Eight impenetrable particles of unequal masses

Point particles of masses 2, 2, 1, 1, 1, 2, 2 and 2 keep that order in a hard box of length 1. H = −Σ(1/mᵢ)∂ᵢ², and ψ vanishes at every contact, so this is a billiard in an 8-simplex. Bound its ground energy E, in units of π².

Bounds are rounded outwards (lower ones down, upper ones up). Percentages come from the printed bounds.

Equal masses m are free fermions with E = 204/m, and adding mass lowers E, so 102 ≤ E ≤ 204.

Let s₀, …, s₈ be the gaps. Their product φ is positive, and its local energy Hφ/φ, whose minimum is a lower bound (Barta), is 1/(s₀s₁) + 1/(s₁s₂) + 2/(s₂s₃) + 2/(s₃s₄) + 2/(s₄s₅) + 1/(s₅s₆) + 1/(s₆s₇) + 1/(s₇s₈). Apply AM–GM with the weights (8, 5, 8, 7, 8, 5, 5, 8)/54. The resulting monomial is least at s = (8, 13, 13, 15, 15, 13, 10, 13, 8)/108, so π²E ≥ 8×54³/(7⁷·8³²·10²⁵·13⁵²·15³⁰·16¹⁶)^(1/54), or E ≥ 82.30.

Dropping the kinetic energy of every (k + 1)-th particle turns it into a wall that may stand anywhere. A block between walls costs e/length², and by Hölder the blocks together cost at least (Σ∛e)³. Unequal blocks are triangles and tetrahedra, certified by finite elements. Their e and all cube roots are rounded down.

k | frozen particles | blocks' masses and e | cost
1 | 1, 3, 5, 7 | (2) 1/2; (1) 1; (2) 1/2; (2) 1/2 | (0.793 + 1 + 0.793 + 0.793)³ ≥ 38.58
1 | 2, 4, 6, 8 | (2) 1/2; (1) 1; (1) 1; (2) 1/2 | (0.793 + 1 + 1 + 0.793)³ ≥ 46.11
2 | 1, 4, 7 | (2, 1) 3.643; (1, 2) 3.643; (2) 1/2 | (1.538 + 1.538 + 0.793)³ ≥ 57.91
2 | 2, 5, 8 | (2) 1/2; (1, 1) 5; (2, 2) 5/2 | (0.793 + 1.709 + 1.357)³ ≥ 57.46
2 | 3, 6 | (2, 2) 5/2; (1, 1) 5; (2, 2) 5/2 | (1.357 + 1.709 + 1.357)³ ≥ 86.52
3 | 1, 5 | (2, 1, 1) 11.25; (2, 2, 2) 7 | (2.240 + 1.912)³ ≥ 71.57
3 | 2, 6 | (2) 1/2; (1, 1, 1) 14; (2, 2) 5/2 | (0.793 + 2.410 + 1.357)³ ≥ 94.81
3 | 3, 7 | (2, 2) 5/2; (1, 1, 2) 11.25; (2) 1/2 | (1.357 + 2.240 + 0.793)³ ≥ 84.60
3 | 4, 8 | (2, 2, 1) 9.163; (1, 2, 2) 9.163 | (2.092 + 2.092)³ ≥ 73.24

Each particle moves in k of its k + 1 rows, so E ≥ 38.58 + 46.11 ≥ 84.69, E ≥ (57.91 + 57.46 + 86.52)/2 ≥ 100.9 and E ≥ (71.57 + 94.81 + 84.60 + 73.24)/3 ≥ 108.0. From above, try Πsᵃ, with a power a for each gap.

gap | adjacent Σ1/m | a | Σ(1/m)/(2a − 1) | mean s
s₀ | 1/2 | 1 | 1/2 | 3/32.5 = 0.092
s₁ | 1/2 + 1/2 = 1 | 5/4 | 2/3 | 3.5/32.5 = 0.108
s₂ | 1/2 + 1 = 3/2 | 3/2 | 3/4 | 4/32.5 = 0.123
s₃ | 1 + 1 = 2 | 3/2 | 1 | 4/32.5 = 0.123
s₄ | 1 + 1 = 2 | 3/2 | 1 | 4/32.5 = 0.123
s₅ | 1 + 1/2 = 3/2 | 3/2 | 3/4 | 4/32.5 = 0.123
s₆ | 1/2 + 1/2 = 1 | 5/4 | 2/3 | 3.5/32.5 = 0.108
s₇ | 1/2 + 1/2 = 1 | 5/4 | 2/3 | 3.5/32.5 = 0.108
s₈ | 1/2 | 1 | 1/2 | 3/32.5 = 0.092

With Σ(2a + 1) = 32.5 and the fourth column's sum, Dirichlet's integral gives π²E ≤ 31.5×30.5×(13/2)/4. A polynomial factor improves on it:

degree | terms | E ≤ | excess over 108.0 | time
0 | 1 | 158.2 | 46% | 6 ms
1 | 9 | 156.6 | 45% | 7 ms
2 | 45 | 144.5 | 34% | 10 ms
3 | 165 | 141.0 | 31% | 50 ms

So 108.0 ≤ E ≤ 141.0, where the lower bound is that of k = 3. The last trial state has the mean gaps (0.085, 0.106, 0.122, 0.134, 0.134, 0.123, 0.106, 0.105, 0.085).